A particle in an octomino

· A B ·
C D E F
· G H ·

A to H are unit squares. Bound the lowest eigenvalue λ of the continuum −∇² in the lettered region, with ψ = 0 on its walls. Is the five-point finite-difference eigenvalue a bound here?

Bounds are rounded outwards (lower ones down, upper ones up). Gaps and percentages come from the printed bounds.

Enlarging the region lowers λ, so the enclosing 4×3 box gives λ ≥ π²(1/16 + 1/9) ≥ 1.713. Rounding it into a disc of the same area 8 also lowers it (Faber–Krahn), so λ ≥ 2.4048²π/8 ≥ 2.271. Along a wall-to-wall chord of length ℓ, the kinetic energy is at least π²/ℓ² per unit probability. Summed over the axis-parallel chords through a point, 1/ℓ² is 1/16 + 1/9 = 25/144 in D and E; 1/9 + 1/4 = 13/36 in A, B, G and H; 1/16 + 1 = 17/16 in C and F. So λ ≥ 25π²/144 ≥ 1.713.

The inscribed 2×3 rectangle ABDEGH gives λ ≤ 13π²/36 ≤ 3.565. A better trial state mixes the normalized ground states of two rectangles, each extended by zero: u₁ on ABDEGH (2×3, level 3.565) and u₂ on CDEF (4×1, level 10.49). Where they overlap, (∫uᵢuⱼ, ∫∇uᵢ·∇uⱼ) is (0.607, 1.05) for u₁u₂. These are rounded to the safe side, and ψ = 20u₁ + 3u₂ has ∫ψ² ≥ 481.84 and ∫|∇ψ|² ≤ 1646.41, so λ ≤ 3.417.

Hersch's method gives each shared edge its own number p, and adds p∫ψ² over that edge to the energy on one side and −p∫ψ² on the other, which changes nothing in total. Each square then separates into intervals with these Robin coefficients at their ends (∞ at walls), and λ is at least the lowest square's level. The table gives each interval's two coefficients and its ground state, with rounded constants and coordinates measured within the square, and adds up the exact levels, each rounded down.

square | x ends: ground state | y ends: ground state | level ≥
A | (∞, 0): sin(πx/2) | (−0.87, ∞): sin(0.616(1−y)) | 2.467 + 0.380 = 2.847
B | (0, ∞): cos(πx/2) | (−0.87, ∞): sin(0.616(1−y)) | 2.467 + 0.380 = 2.847
C | (∞, −2.67): sinh(2.64x) | (∞, ∞): sin(πy) | −6.987 + 9.869 = 2.882
D | (2.67, 0): cos(1.16(1−x)) | (0.87, 0.87): cos(1.23y − 0.62) | 1.347 + 1.514 = 2.861
E | (0, 2.67): cos(1.16x) | (0.87, 0.87): cos(1.23y − 0.62) | 1.347 + 1.514 = 2.861
F | (−2.67, ∞): sinh(2.64(1−x)) | (∞, ∞): sin(πy) | −6.987 + 9.869 = 2.882
G | (∞, 0): sin(πx/2) | (∞, −0.87): sin(0.616y) | 2.467 + 0.380 = 2.847
H | (0, ∞): cos(πx/2) | (∞, −0.87): sin(0.616y) | 2.467 + 0.380 = 2.847

Hence λ ≥ 2.847, set by A, B, G and H. Subdividing tightens this. Each row below uses the optimal p on its grid for the lower bound, and Rayleigh–Ritz with piecewise biquadratic functions for the upper one. Graded parts grow as 1:3:5:… from both ends.

parts per side | numbers p | functions | lower | upper | gap/upper | time
1 | 9 | 19 | 2.857 | 3.101 | 7.9% | 5 ms
2 equal | 50 | 101 | 2.905 | 3.068 | 5.3% | 10 ms
4 equal | 228 | 457 | 2.970 | 3.053 | 2.7% | 20 ms
8 equal | 968 | 1937 | 3.008 | 3.046 | 1.2% | 80 ms
8 graded | 968 | 1937 | 3.025 | 3.043 | 0.59% | 70 ms
16 graded | 3984 | 7969 | 3.0371 | 3.0421 | 0.16% | 0.4 s

The certificate's 2.847 closes 75% of the gap between Faber–Krahn's 2.271 and the upper bound 3.0421.

On a box, the five-point Laplacian always underestimates λ. On this region it gives, in floating point:

spacing | inner points | eigenvalue | verdict
1/2 | 19 | 3.1622 | too high
1/3 | 52 | 3.1402 | too high
1/4 | 101 | 3.1182 | too high
1/6 | 247 | 3.0917 | too high
1/8 | 457 | 3.0777 | too high
1/12 | 1069 | 3.0640 | too high
1/16 | 1937 | 3.0574 | too high
1/24 | 4441 | 3.0512 | too high

So it is not a lower bound here.